Casimir bounds for spins 3/2 on a 10-site fragment of the face-centred cubic lattice

All 10 sites have spin s = 3/2. H = Σ J Sᵢ·Sⱼ over 21 bonds:
J = 3 on 1–2, 1–4, 1–5, 2–4, 2–5, 3–5, 4–5, 5–6, 5–7, 5–8, 5–9, 5–10, 7–9, 7–10, 9–10
J = 2 on 1–3, 2–6, 3–7, 4–8, 6–10, 8–9
Bound E₀, the lowest of its 1,048,576 energies, by splitting H into solvable pieces.

Bounds are rounded outwards (lower ones down, upper ones up). Gaps, the slack and its shares come from the printed numbers.

If H is a sum of pieces, E₀ is at least the sum of their lowest eigenvalues. S(A) sums the spins on the sites A, so S(A)² = Σ s(s+1) + 2Σ Sᵢ·Sⱼ. Two such spins of sizes a and b, coupled to c (written a ⊗ b → c), have S(A)·S(B) = [c(c+1) − a(a+1) − b(b+1)]/2. Images are under the 12 symmetries generated by (2 4)(6 8)(9 10), (1 2)(3 6)(7 10) and (1 7)(2 10)(4 9).

Minimizing each bond, E₀ ≥ −15×3×(3/2)×(3/2 + 1) − 6×2×(3/2)×(3/2 + 1) = −213.75. That would need S₅·S(1,2,3,4,6…10) = −9×3.75 = −33.75, below its minimum −21.75.

A star is a site with some of its neighbours. A linear program shares the couplings among stars:
  2.5 S₅·S(1,2,3,4,6…10) ≥ −2.5×(3/2)×(27/2 + 1) = −54.375
  0.5 S₁·S(2,3,4,5) ≥ −0.5×(3/2)×(6 + 1) = −5.25 [6 images]
  S₁·S(2,3,4) ≥ −(3/2)×(9/2 + 1) = −8.25; likewise S₂·S(1,4,6), S₄·S(1,2,8), S₇·S(3,9,10), S₉·S(7,8,10) and S₁₀·S(6,7,9)
  0.5 S₃·S(1,5,7) ≥ −0.5×(3/2)×(9/2 + 1) = −4.125; likewise S₆·S(2,5,10) and S₈·S(4,5,9)
Pairs in several pieces get their full J: 2×1 + 2×0.5 = 3 on 1–2; 1 + 2×0.5 = 2 on 1–3; 2.5 + 0.5 = 3 on 1–5, 3–5 (and pairs equivalent by symmetry). So E₀ ≥ −54.375 − 6×5.25 − 6×8.25 − 3×4.125 = −147.75. No weights do better: ⟨Sᵢ·Sⱼ⟩ = −2.75 on 1–2, 1–3, 1–4, 2–4, 2–6, 3–5, 3–7, 4–8, 5–6, 5–8, 6–10, 7–9, 7–10, 8–9, 9–10; −2.25 on 1–5, 2–5, 4–5, 5–7, 5–9, 5–10 obeys all such inequalities at this energy. But it makes S(1,2,4,5)² = 15 + 2×(−3×2.75 − 3×2.25) = −15, below its minimum 0.

Adding triangles and tetrahedra:
  0.75 S(1,2,4,5)² ≥ 0; likewise S(5,7,9,10)²
  0.75 S(1,2,4)² ≥ 0.75×(1/2)×(3/2) = 0.5625; likewise S(7,9,10)²
  0.75 S(1,3,5)² ≥ 0.75×(1/2)×(3/2) = 0.5625; likewise S(2,5,6)², S(3,5,7)², S(4,5,8)², S(5,6,10)² and S(5,8,9)²
  0.5 S₃·S(1,7) ≥ −0.5×(3/2)×(3 + 1) = −3; likewise S₆·S(2,10) and S₈·S(4,9)
Pairs in several pieces get their full J: 2×1.5 = 3 on 1–2, 1–5, 3–5; 1.5 + 0.5 = 2 on 1–3 (and pairs equivalent by symmetry). Subtract the squares' s(s+1) terms, 24×3.75 = 90. So E₀ ≥ 2×0.5625 + 6×0.5625 − 3×3 − 90 = −94.5. Bicliques such as S(1,5)·S(2,3,4) gain nothing.

S(A)², S(B)² and S(A)·S(B) commute, so mixed pieces are solvable too, bonded or not:
  2.5 S₅·S(1,2,3,4,6…10) + 0.51 S(1,2,3,4,6…10)² is least at 3/2 ⊗ 7/2 → 2: 2.5×(−6.75) + 0.51×15.75 = −8.8425
  −0.26 S₃·S(2,4,5,6,8,9,10) + 0.08 S(2,4,5,6,8,9,10)² is least at 3/2 ⊗ 3/2 → 3: −0.26×2.25 + 0.08×3.75 = −0.285 [3 images]
  −0.15 S₁·S(5…10) + 0.055 S(5…10)² is least at 3/2 ⊗ 2 → 7/2: −0.15×3 + 0.055×6 = −0.12 [6 images]
  −1.1 S(1,2,4)·S(7,9,10) + 0.47 S(1,2,4)² + 0.47 S(7,9,10)² is least at 1/2 ⊗ 1/2 → 1: −1.1×0.25 + 0.47×0.75 + 0.47×0.75 = 0.43
  −0.22 S₃·S(2,4,6,10) + 0.055 S(2,4,6,10)² is least at 3/2 ⊗ 3 → 9/2: −0.22×4.5 + 0.055×12 = −0.33 [12 images]
  −0.44 S₃·S(2,4) + 0.165 S(2,4)² is least at 3/2 ⊗ 2 → 7/2: −0.44×3 + 0.165×6 = −0.33 [6 images]
  −0.38 S₁·S₇ ≥ −0.38×(3/2)×(3/2) = −0.855; likewise S₂·S₁₀ and S₄·S₉
Pairs in several pieces get their full J: 1.02 + 0.94 + 0.33 + 0.16 + 5×0.11 = 3 on 1–2; 1.02 + 2×0.16 + 6×0.11 = 2 on 1–3; 2.5 + 2×0.16 + 3×0.11 − 0.15 = 3 on 1–5; 1.02 + 0.16 + 3×0.11 − 0.15 − 3×0.22 − 0.26 − 0.44 = 0 on 1–6; 1.02 + 2×0.16 + 4×0.11 − 2×0.15 − 0.38 − 1.1 = 0 on 1–7; 1.02 + 0.16 + 2×0.11 − 2×0.15 − 1.1 = 0 on 1–9; 2.5 + 2×0.16 + 4×0.11 − 0.26 = 3 on 3–5; 1.02 + 0.16 + 2×0.11 − 4×0.22 − 2×0.26 = 0 on 3–6 (and pairs equivalent by symmetry). Subtract the squares' s(s+1) terms, 15.69×3.75 = 58.8375. So E₀ ≥ −8.8425 − 3×0.285 − 6×0.12 + 0.43 − 12×0.33 − 6×0.33 − 3×0.855 − 58.8375 = −77.33.

Any state's mean energy bounds E₀ from above. A collinear state with 3, 4, 5, 6, 9 down frustrates 1–2, 3–5, 4–5, 5–6, 5–9, 7–10 and gives −9×6.75 − 6×4.5 + 6×6.75 = −47.25. In a coupled state Sᵢ acts as gᵢS(A) (projection theorem), with g = 1 at first. Joining A to B adds the energy K times the product S(A)·S(B), where K = Σ J gᵢgⱼ over the bonds between them:
  Align S(1,7) to 3: g = 1/2.
  Align S(2,10) to 3: g = 1/2.
  Align S(4,9) to 3: g = 1/2.
  S(1,7) with S₅, 3 ⊗ 3/2 → 7/2: product (15.75 − 12 − 3.75)/2 = 0, K = 2×3×(1/2) = 3, energy 0; g scales by (12 + 0)/15.75 = 16/21 and 5/21.
  S(4,9) with S₈, 3 ⊗ 3/2 → 3/2: product (3.75 − 12 − 3.75)/2 = −6, K = 2×2×(1/2) = 2, energy −12; g scales by (12 − 6)/3.75 = 8/5 and −3/5.
  S(2,10) with S₆, 3 ⊗ 3/2 → 3/2: product (3.75 − 12 − 3.75)/2 = −6, K = 2×2×(1/2) = 2, energy −12; g scales by (12 − 6)/3.75 = 8/5 and −3/5.
  S(2,6,10) with S(4,8,9), 3/2 ⊗ 3/2 → 2: product (6 − 3.75 − 3.75)/2 = −0.75, K = 2×3×(4/5)×(4/5) = 3.84, energy −2.88; g scales by 1/2 and 1/2.
  S(1,5,7) with S₃, 7/2 ⊗ 3/2 → 2: product (6 − 15.75 − 3.75)/2 = −6.75, K = 2×2×(8/21) + 3×(5/21) = 47/21, energy −423/28; g scales by (15.75 − 6.75)/6 = 3/2 and −1/2.
  S(1,3,5,7) with S(2,4,6,8,9,10), 2 ⊗ 2 → 0: product (0 − 6 − 6)/2 = −6, K = 4×3×(2/5)×(4/7) + 4×3×(5/14)×(2/5) + 2×3×(−3/10)×(5/14) = 267/70, energy −801/35.
So E₀ ≤ −2×12 − 2.88 − 423/28 − 801/35 < −64.872, with S = 0.

method | certified E₀ | relative gap to −71.208
21 bonds | ≥ −213.750 | 200%
+ 580 stars | ≥ −147.750 | 107%
+ 16 triangles and tetrahedra | ≥ −94.500 | 33%
+ 27 bicliques | ≥ −94.500 | 33%
32 pieces as above | ≥ −77.330 | 8.6%
best mixed pieces found (0.2 s) | ≥ −77.274 | 8.5%
SDP, ⟨O†O⟩ ≥ 0 for O linear in the spins (8 moments, <0.1 s) | ≥ −93.784 | 32%
SDP, O quadratic (124 moments, 0.1 s) | ≥ −73.616 | 3.4%
collinear | ≤ −47.250 | 34%
coupled | ≤ −64.872 | 8.9%
matrix-product state (80 multiplets kept, S = 2, 5 s) | ≤ −71.208 | 0

Uncertified ⟨Sᵢ·Sⱼ⟩, averaged over images, in the matrix-product state (coupled state in brackets): −1.42 (−1.07) on 1–2, −2.11 (−2.86) on 1–3, −0.46 (−0.57) on 1–5, −1.33 (−0.11) on 3–5. The last split's slack, −71.208 + 77.33 = 6.122, divides among its pieces by how far their means in that state (from unrounded correlations) exceed their minima:
piece | mean | minimum | share with images
−0.22 S₃·S(2,4,6,10) + 0.055 S(2,4,6,10)² | −0.191 | −0.33 | 27%
−1.1 S(1,2,4)·S(7,9,10) + 0.47 S(1,2,4)² + 0.47 S(7,9,10)² | 1.92 | 0.43 | 24%
−0.44 S₃·S(2,4) + 0.165 S(2,4)² | −0.155 | −0.33 | 17%
−0.15 S₁·S(5…10) + 0.055 S(5…10)² | 0.012 | −0.12 | 13%
−0.26 S₃·S(2,4,5,6,8,9,10) + 0.08 S(2,4,5,6,8,9,10)² | −0.06 | −0.285 | 11%
−0.38 S₁·S₇ | −0.705 | −0.855 | 7%
2.5 S₅·S(1,2,3,4,6…10) + 0.51 S(1,2,3,4,6…10)² | −8.841 | −8.8425 | <0.5%
Rounding makes the shares total 99%.